Two coupled potential curves

(a) A particle on the line with two internal states has H = −d²/dx² + [[V₁, C], [C, V₂]] (ħ²/2m = 1), with V₁ = x², V₂ = x² − 2x and C = x/2. Enclose its lowest energy E₀.
(b) As in (a), with V₂ = x² − 2x + 2.
(c) As in (a), with V₂ = x² − 2x + 4.

Bounds are rounded outwards (lower ones down, upper ones up). Gaps and percentages come from the rounded numbers as printed.

(a) Each channel obeys −d²/dx² ≥ W′ − W² with a W of its own. So with Uᵢ = Vᵢ + Wᵢ′ − Wᵢ², H ≥ E if U₁ > E and (U₁ − E)(U₂ − E) ≥ C² everywhere.

Take W₁ = W₂ = 2x/3 − 2/3, and E = −1/2. Then
  U₁ − E = 5x²/9 + 8x/9 + 13/18 = (5/9)(x + 4/5)² + 11/30
  U₂ − E = 5x²/9 − 10x/9 + 13/18
  (U₁ − E)(U₂ − E) − C² = 25x⁴/81 − 10x³/81 − 47x²/108 − 13x/81 + 169/324 = (25/81)(x² − x/5 − 7/8)² + (5/54)(x − 29/20)² + 29/320
so E₀ ≥ −1/2 = −0.5.

Upper bound. Put exp(−a(x − bᵢ)²/2) in channel i, with overlap exp(−a(b₁ − b₂)²/4). For a = 1, b₁ = 1 and b₂ = 1, the channels' energies are 1/2 + 1/2 + 1 = 2 and 1/2 + 1/2 − 1 = 0, and their coupling is 1/2. So E₀ ≤ 1 − √(1² + 1/4) = 1 − √5/2 < −0.118.

So −0.500 ≤ E₀ ≤ −0.118, a gap of 38% of the height above the lower adiabatic curve's minimum (1.00). Numerically (uncertified) E₀ ≈ −0.1215. On the same scale the lower bound misses it by 38%, and the upper by 0.35%.

(b) Take W₁ = W₂ = 3x/5, and E = 1/2. Then
  U₁ − E = 16x²/25 + 1/10
  U₂ − E = 16x²/25 − 2x + 21/10
  (U₁ − E)(U₂ − E) − C² = 256x⁴/625 − 32x³/25 + 579x²/500 − x/5 + 21/100 = (256/625)x²(x − 25/16)² + (79/500)(x − 50/79)² + 1159/7900
so E₀ ≥ 1/2 = 0.5.

Take W₁ = 7x/8 − 1/160 and W₂ = x − 1, and E = 17/20. Then
  U₁ − E = 15x²/64 + 7x/640 + 639/25600 = (15/64)(x + 7/300)² + 149/6000
  U₂ − E = 23/20
  (U₁ − E)(U₂ − E) − C² = 5x²/256 + 161x/12800 + 14697/512000 = (5/256)(x + 161/500)² + 667/25000
so E₀ ≥ 17/20 = 0.85.

For a = 1, b₁ = 0 and b₂ = 1, the channels' energies are 1/2 + 1/2 = 1 and 1/2 + 1/2 + 1 = 2, and their coupling is e^(−1/4)/4. So E₀ ≤ 3/2 − √((1/2)² + e^(−1/2)/16) < 0.964.

So 0.850 ≤ E₀ ≤ 0.964, a gap of 12% of the height above the lower adiabatic curve's minimum (0.941). Numerically (uncertified) E₀ ≈ 0.9411. On the same scale the lower bounds 0.500 and 0.850 miss it by 47% and 9.7%, and the upper by 2.4%.

(c) Take W₁ = W₂ = 4x/5, and E = 3/4. Then
  U₁ − E = 9x²/25 + 1/20
  U₂ − E = 9x²/25 − 2x + 81/20
  (U₁ − E)(U₂ − E) − C² = 81x⁴/625 − 18x³/25 + 613x²/500 − x/10 + 81/400 = (81/625)x²(x − 25/9)² + (1/81)(x − 81/20)² + 8653x²/40500
so E₀ ≥ 3/4 = 0.75.

Take W₁ = 19x/20 and W₂ = x − 1, and E = 15/16. Then
  U₁ − E = 39x²/400 + 1/80
  U₂ − E = 49/16
  (U₁ − E)(U₂ − E) − C² = 311x²/6400 + 49/1280
so E₀ ≥ 15/16 > 0.937.

For a = 1, b₁ = 0 and b₂ = 1, the channels' energies are 1/2 + 1/2 = 1 and 1/2 + 1/2 + 3 = 4, and their coupling is e^(−1/4)/4. So E₀ ≤ 5/2 − √((3/2)² + e^(−1/2)/16) < 0.988.

So 0.937 ≤ E₀ ≤ 0.988, a gap of 5.2% of the height above the lower adiabatic curve's minimum (0.974). Numerically (uncertified) E₀ ≈ 0.9743. On the same scale the lower bounds 0.750 and 0.937 miss it by 23% and 3.8%, and the upper by 1.4%.